Sums of squares for the chain of Heisenberg dimers with Ising links in a field

Each cell n ∈ ℤ has two spins ½, with Pauli matrices (Xₙ, Yₙ, Zₙ) and (X′ₙ, Y′ₙ, Z′ₙ), and

H = Σₙ [XₙX′ₙ + YₙY′ₙ + ZₙZ′ₙ + 1.5 X′ₙXₙ₊₁ − Zₙ − Z′ₙ].

Bound the ground-state energy per cell, e, by writing H as a constant plus squares.

Bounds are rounded outwards (lower ones down, upper ones up), but values after ≈ are rounded to the nearest. Gaps come from the printed numbers, unless stated otherwise.

Term by term, e ≥ −6.5. Anticommuting terms do better: (X₁X′₁ − Z₁)² = 2 and (Y₁Y′₁ + 1.5X′₁X₂ − Z′₁)² = 4.25, which leaves Z₁Z′₁, so e ≥ −√2 − √4.25 − 1 ≥ −4.476.

A square A†A has a nonnegative mean, and a Pauli string's lies in [−1, 1]. Write ≃ for equality once summed over translates.
A = 3 + 2Y₁Y′₁ + 2X′₁X₂ has A†A = 17 + 12Y₁Y′₁ + 12X′₁X₂.
B = 6 − 6Z₂ − 11Z′₂ − 4iX′₁Y₂ − 6iX₂Y′₂ + 5Y₂Y′₂ has B†B = 270 − 132Z₂ − 132Z′₂ + 48X′₁X₂ + 132X₂X′₂ − 12Y₂Y′₂ + 132Z₂Z′₂ ≃ 270 − 132Z₁ − 132Z′₁ + 132X₁X′₁ − 12Y₁Y′₁ + 132Z₁Z′₁ + 48X′₁X₂.
The summand of H is then ≃ (1/11) A†A + (1/132) B†B − 79/22 + (1/22) X′₁X₂, so e ≥ −79/22 − 1/22 = −40/11 ≈ −3.6364.

A better choice:
C = 4 − 4Z′₁ − 4iX₁Y′₁ + 3Y₁Y′₁ + 2X′₁X₂ has C†C = 61 − 24Z₁ − 32Z′₁ + 32X₁X′₁ + 24Y₁Y′₁ + 16X′₁X₂ + 16X₁Z′₁X₂.
D = 4 − 7Z₂ − 10Z′₂ − 5iX′₁Y₂ − 4iX₂Y′₂ + 3Y₂Y′₂ has D†D = 215 − 80Z₂ − 80Z′₂ + 70X′₁X₂ + 80X₂X′₂ − 32Y₂Y′₂ + 140Z₂Z′₂ ≃ 215 − 80Z₁ − 80Z′₁ + 80X₁X′₁ − 32Y₁Y′₁ + 140Z₁Z′₁ + 70X′₁X₂.
E = 10 − Z₂ + 3iX₁Y′₁ + 2iY₁X′₁ + 7X′₁X₂ + 7Y₂Y′₂ has E†E = 212 − 20Z₂ + 12Z₁Z′₁ + 140X′₁X₂ + 140Y₂Y′₂ − 42X₁Z′₁X₂ ≃ 212 − 20Z₁ + 140Y₁Y′₁ + 12Z₁Z′₁ + 140X′₁X₂ − 42X₁Z′₁X₂.
The summand of H is then ≃ 0.0151 C†C + 0.00645 D†D + 0.00576 E†E − 3.52897 − 0.0064 Z₁ − 0.0008 Z′₁ + 0.0008 X₁X′₁ + 0.0376 Y₁Y′₁ + 0.02788 Z₁Z′₁ + 0.0005 X′₁X₂ + 0.00032 X₁Z′₁X₂, so e ≥ −3.60327, after subtracting the sizes of the leftover strings.

Matrix-product states of bond dimension χ give e ≤ −3.355 (χ = 2) and −3.359 (χ = 4 to 32). From its unrounded means, the best has ⟨C†C⟩ = 1.46, ⟨D†D⟩ = 12.7 and ⟨E†E⟩ = 19.2. With their weights these contribute 0.022 + 0.082 + 0.111 = 0.215 to its excess of about 0.244 over −3.60327, and the leftover strings the rest. The best product state found has −2.786, which puts the correlation energy at about 0.573. Gaps to −3.359 below are fractions of that.

A semidefinite program finds the best squares built from all strings, of limited length, in a window of sites (ordered 1, 1′, 2, …), with leftover terms of H bounded by their size:

most factors | most sites spanned | window | strings | e ≥ | gap | time
1 | 1 | 4 | 13 | −4.50001 | 199% | 0.02 s
1 | 1 | 12 | 37 | −4.50001 | 199% | 0.03 s
2 | 2 | 4 | 40 | −3.554 | 34% | 0.02 s
2 | 2 | 10 | 112 | −3.426 | 12% | 0.2 s
2 | 3 | 6 | 100 | −3.443 | 15% | 0.1 s
3 | 3 | 4 | 112 | −3.554 | 34% | 0.08 s
3 | 3 | 6 | 208 | −3.438 | 14% | 0.8 s
2 | 3 | 10 | 184 | −3.412 | 9.2% | 1 s
3 | 4 | 6 | 397 | −3.438 | 14% | 4 s

So −3.412 ≤ e ≤ −3.359. The lower bound comes from the row (2, 3, 10), by a separate certificate that is not printed. The row (2, 2, 10) falls from −3.426 to −3.496 when the squares may not use Xₙ anywhere, −3.496 without X′ₙ, −3.430 without ZₙX′ₙ, −3.430 without XₙZ′ₙ, −3.428 without YₙZ′ₙ and −3.428 without ZₙY′ₙ. Dropping Yₙ or Y′ₙ alone widens its unrounded gap by under 2%. Other strings, which it uses no more than these, were not tested.

uncertified mean | best row's optimum | trial state
XₙX′ₙ | −0.968 | −0.956
YₙY′ₙ | −0.689 | −0.686
ZₙZ′ₙ | −0.658 | −0.644
X′ₙXₙ₊₁ | −0.602 | −0.566
Zₙ | 0.097 | 0.113
Z′ₙ | 0.097 | 0.113
XₙZ′ₙXₙ₊₁ | 0.176 | 0.180